Ising model on the hexagonal lattice of chains: how to share the energy among clusters

The infinite hexagonal lattice of chains consists of the integer points (x, y, z), with metric R² = 3x² + 3xy + 3y² + 2z². Each site has a spin σ = ±1, and H = Σ J σᵢσⱼ, counting each pair once, with couplings labelled by symmetry class.

class | R² | example | pairs per site
1 | 2 | (0,0,0) to (0,0,1) | 1
2 | 3 | (0,0,0) to (1,0,0) | 3
4 | 8 | (0,0,0) to (0,0,2) | 1

Bound the ground-state energy per site, E₀, for (J₁, J₂, J₄) = (2, 1, 1), (5, 1, 3) and (−3, 1, 1).

With spatial averages C = ⟨σᵢσⱼ⟩, the energy per site is E = J₁C₁ + 3J₂C₂ + J₄C₄. If a cluster's energy ε averages to E over its symmetry images, then E₀ ≥ min ε. Equal shares divide each coefficient by the number of such terms in the cluster. Optimized shares, from a linear program, move weight between terms that are congruent under the lattice's symmetries. Consistent marginals also allow differences of congruent products that are not in H, which average to zero too. Every bound is checked exactly on all states. The clusters need not be nested, and a site's letter also stands for its value.

sites | cluster | terms in C₁, C₂, C₄ | states up to symmetry
5 | a (0,0,−1), b (0,0,0), c (1,0,0), d (0,1,0), e (0,0,1) | 2, 3, 1 | 18
9 | a (0,0,−1), b (0,−1,0), c (1,−1,0), d (−1,0,0), e (0,0,0), f (1,0,0), g (−1,1,0), k (0,1,0), l (0,0,1) | 2, 12, 1 | 78
11 | a (0,0,−2), b (0,0,−1), c (0,−1,0), d (1,−1,0), e (−1,0,0), f (0,0,0), g (1,0,0), k (−1,1,0), l (0,1,0), m (0,0,1), o (0,0,2) | 4, 12, 3 | 260
12 | a (0,0,−1), b (1,0,−1), c (0,1,−1), d (0,0,0), e (1,0,0), f (0,1,0), g (0,0,1), k (1,0,1), l (0,1,1), m (0,0,2), o (1,0,2), p (0,1,2) | 9, 12, 6 | 430

The 5-site cluster can be checked by hand. The table below lists its states up to symmetry and a flip of all spins, with their sums of the terms in C₁, C₂, C₄, and their energies.
For (2, 1, 1), equal shares for (C₁, C₂, C₄) are (1, 1, 1), which gives ε₁ ≥ −2.
For (5, 1, 3), equal shares are (5/2, 1, 3), which gives ε₂ ≥ −4.
For (−3, 1, 1), equal shares are (−3/2, 1, 1), which gives ε₃ ≥ −3.

abcde | sums of its terms | ε₁ | 2ε₂ | 2ε₃
+++++ | 2, 3, 1 | 6 | 22 | 2
++++− | 0, 3, −1 | 2 | 0 | 4
+++−+ | 2, −1, 1 | 2 | 14 | −6
+++−− | 0, −1, −1 | −2 | −8 | −4
++−−+ | 2, −1, 1 | 2 | 14 | −6
++−−− | 0, −1, −1 | −2 | −8 | −4
+−+++ | −2, −1, 1 | −2 | −6 | 6
+−+−+ | −2, −1, 1 | −2 | −6 | 6
+−−−+ | −2, 3, 1 | 2 | 2 | 14

For (2, 1, 1), take σ = −1 only where y + z ≡ 0 mod 2 (2-site cell). Its moments (C₁, C₂, C₄) are (−1, −1/3, 1), so E₀ ≤ −2. The table gives a lowest state of each cluster under equal shares, and its lower bounds. Gaps, in brackets, are relative to the ordering energy (a uniformly random configuration’s energy minus this one’s), 2. Consistent marginals gain nothing over optimized shares on these clusters. An entry “same” repeats the bound to its left.

sites | lowest state | equal | optimized
5 | +++−− | −2 | same
9 | ++−−+++−− | −5/2 (25%) | −2
11 | +−+−−+++−+− | −17/6 (42%) | −2
12 | ++−−−+−−+++− | −8/3 (33%) | −2

So E₀ = −2. On 9 sites equal shares pick ++−−+++−−, which, averaged over the cluster's symmetries, gives ⟨be⟩ = 0 but ⟨bc⟩ = −1, although these are congruent.

For (5, 1, 3), take σ = −1 only where 2y + z ≡ 0, 1 mod 4 (4-site cell). Its moments are (0, −1/3, −1), so E₀ ≤ −4. Gaps, in brackets, are relative to the ordering energy, 4. Consistent marginals gain nothing over optimized shares on these clusters.

sites | lowest state | equal | optimized
5 | +++−− | −4 | same
9 | ++−−+++−− | −9/2 (13%) | −4
11 | +−+−−+++−+− | −5 (25%) | −4
12 | ++−−−+−−+++− | −17/3 (42%) | −4

So E₀ = −4.

For (−3, 1, 1), take σ = −1 only where y ≡ 0 mod 2 (2-site cell). Its moments are (1, −1/3, 1), so E₀ ≤ −3. Gaps, in brackets, are relative to the ordering energy, 3. Consistent marginals gain nothing over optimized shares on these clusters.

sites | lowest state | equal | optimized
5 | +++−+ | −3 | same
9 | ++−−+++−+ | −7/2 (17%) | −3
11 | +++−−+++−++ | −7/2 (17%) | −3
12 | ++−++−++−++− | −3 | same

So E₀ = −3.

The linear programs for the two largest clusters took 0.09 s on 11 sites and 0.2 s on 12 sites.